Ground state of a quantum graph with one independent loop and four Dirichlet ends

The wires are AC, AD, BE, EF, FH, IJ, JK, BO, IO, KO of length 1; AB, EG, FK, GI, JL, GO of length 2. On each, the Hamiltonian is −d²/dx². At an end marked O, ψ = 0. At the vertices A to L, ψ is continuous and its outgoing slopes add up to zero. Bound the lowest level λ₁.

Bounds are rounded outwards (lower ones down, upper ones up), and the tabulated energies are rounded up. Gaps come from the printed bounds.

The total length is 22, and cutting AB, AC, AD, FH or JL would isolate a part from O, so rearrangement onto an interval with one free end gives λ₁ ≥ π²/1936 ≥ 0.00509.

The torsion function w solves −w″ = 1. Its vertex values, named after the vertices, obey Σ(own − neighbour's)/ℓ = Σℓ/2, summed over a vertex's wires, of lengths ℓ:

5A − B − 2C − 2D = 4
−A + 5B − 2E = 4
−2A + 2C = 1
−2A + 2D = 1
−2B + 5E − 2F − G = 4
−2E + 5F − 2H − K = 4
−E + 3G − I = 6
−2F + 2H = 1
−G + 5I − 2J = 4
−2I + 5J − 2K − L = 4
−F − 2J + 5K = 4
−J + L = 2

So (A, B, C, D, E, F, G, H, I, J, K, L) = (6038, 3170, 6277, 6277, 3950, 4246, 3006, 4485, 2200, 3041, 2448, 3997)/478.

wire | ℓ | w, with x from the first end | maximum | ∫w | ∫w²
AB | 2 | 3019/239 − 2x − x²/2 | 12.63 at A | 19.93 | 204.7
AC | 1 | 3019/239 + x − x²/2 | 13.1318 at C | 12.97 | 168.1
AD | 1 | 3019/239 + x − x²/2 | 13.1318 at D | 12.97 | 168.1
BE | 1 | 1585/239 + 1019x/478 − x²/2 | 8.264 at E | 7.53 | 56.9
EF | 1 | 1975/239 + 535x/478 − x²/2 | 8.883 at F | 8.66 | 75.0
EG | 2 | 1975/239 + 3x/239 − x²/2 | 8.264 at x = 3/239 | 15.22 | 116.5
FH | 1 | 2123/239 + x − x²/2 | 9.383 at H | 9.22 | 85.0
FK | 2 | 2123/239 − 421x/478 − x²/2 | 8.883 at F | 14.67 | 110.0
GI | 2 | 1503/239 + 75x/478 − x²/2 | 6.301 at x = 75/478 | 11.56 | 67.3
IJ | 1 | 1100/239 + 540x/239 − x²/2 | 6.362 at J | 5.57 | 31.2
JK | 1 | 3041/478 − 177x/239 − x²/2 | 6.362 at J | 5.82 | 34.1
JL | 2 | 3041/478 + 2x − x²/2 | 8.362 at L | 15.39 | 119.1
BO | 1 | 1585/239 − 2931x/478 − x²/2 | 6.632 at B | 3.40 | 15.2
GO | 2 | 1503/239 − 1025x/478 − x²/2 | 6.289 at G | 6.96 | 30.8
IO | 1 | 1100/239 − 1961x/478 − x²/2 | 4.603 at I | 2.38 | 7.5
KO | 1 | 1224/239 − 2209x/478 − x²/2 | 5.121 at K | 2.64 | 9.2

For a positive function, the least value of −w″/w is a lower bound (Barta), so λ₁ ≥ 1/max w ≥ 0.07615. As a trial state, w gives λ₁ ≤ ∫w/∫w² ≈ 154.9/1299, at most 0.1193.

A bound on λ₂ comes from the trace of the Green function. Between vertices it is the inverse R of the conductance matrix, and 478R has the lower triangle

A: 1307
B: 351 351
C: 1307 351 1785
D: 1307 351 1307 1785
E: 224 224 224 224 448
F: 166 166 166 166 332 596
G: 86 86 86 86 172 136 416
H: 166 166 166 166 332 596 136 1074
I: 34 34 34 34 68 76 120 76 292
J: 42 42 42 42 84 122 92 122 192 434
K: 50 50 50 50 100 168 64 168 92 198 304
L: 42 42 42 42 84 122 92 122 192 434 198 1390

Setting ψ = 0 at all vertices lowers no level, and reduces Σ1/λₙ by T = Σℓ(Rᵤᵤ + Rᵤᵥ + Rᵥᵥ)/3 = (4018 + 4399 + 4399 + 1023 + 1376 + 2072 + 2266 + 2136 + 1656 + 918 + 936 + 4516 + 351 + 832 + 292 + 304)/1434 = 5249/239. It leaves the lowest levels π²/4 and π²/4. So 1/λ₁ ≤ T + 4/π², or λ₁ ≥ 0.04470, and 1/λ₂ ≤ T + 8/π² − 1/0.1193, or λ₂ ≥ 0.0694. That fails to clear 0.1193.

Grounding one more vertex (ψ = 0 there) gives a lowest level of at most λ₂. The new torsion function peaks at 7.956 for A, 7.568 for B, 8.162 for C, 8.162 for D, 9 for E, 10.66 for F, 11.83 for G, 11.68 for H, 12.60 for I, 388/31 for J, 467/38 for K and 12.88 for L. With B grounded it has A = 6, C = 13/2, D = 13/2, E = 1415/351, F = 2017/351, G = 1637/351, H = 4385/702, I = 1390/351, J = 1303/234, K = 1466/351, L = 1771/234 and peaks at L, so Barta gives λ₂ ≥ 0.132.

The energy of w is 154.9/1299 ≈ 0.11925, and its variance is 22/1299 − 0.11925² ≈ 0.00272. Temple's bound is 0.11925 − 0.00272/(0.132 − 0.11925), which leaves nothing. Each further step solves −v″ = w and replaces w by v. The table gives its energy and variance, and Temple's bound both with λ₂ ≥ 0.132 and with λ₂ ≥ 0.187, which an exact count of levels proves.

step | upper | variance | lower, with 0.132 | with 0.187 | smaller gap/upper | time so far
1 | 0.1193 | 0.00272 | no bound | 0.0791 | 34% | <1 ms
2 | 0.1104 | 0.000346 | 0.0943 | 0.1058 | 4.2% | 3 ms
3 | 0.10751 | 0.000114 | 0.1028 | 0.1060 | 1.4% | 6 ms
4 | 0.1065493 | 3.7×10⁻⁵ | 0.10509 | 0.10608 | 0.44% | 8 ms

With the bound on λ₂ at 1.76 times the last energy, this converges slowly. On a wire of length ℓ, a solution of energy k² is fixed by its end values, which allows an exact count. The number of levels below k² is Σ⌊kℓ/π⌋ plus the number of negative Gaussian pivots of the vertex matrix with diagonal Σ cot kℓ and off-diagonals −1/sin kℓ.

Here every kℓ is below π, so only the pivots count.

k | pivots, A to L | count
0.3257 | 7.23, 6.86, 1.54, 0.216, 3.93, 4.75, 2.88, 0.646, 5.91, 5.58, 1.50, 0.0045 | 0
0.3258 | 7.23, 6.86, 1.54, 0.216, 3.92, 4.74, 2.88, 0.642, 5.90, 5.58, 1.47, −0.017 | 1

The count alone gives 0.106080 ≤ λ₁ ≤ 0.106146.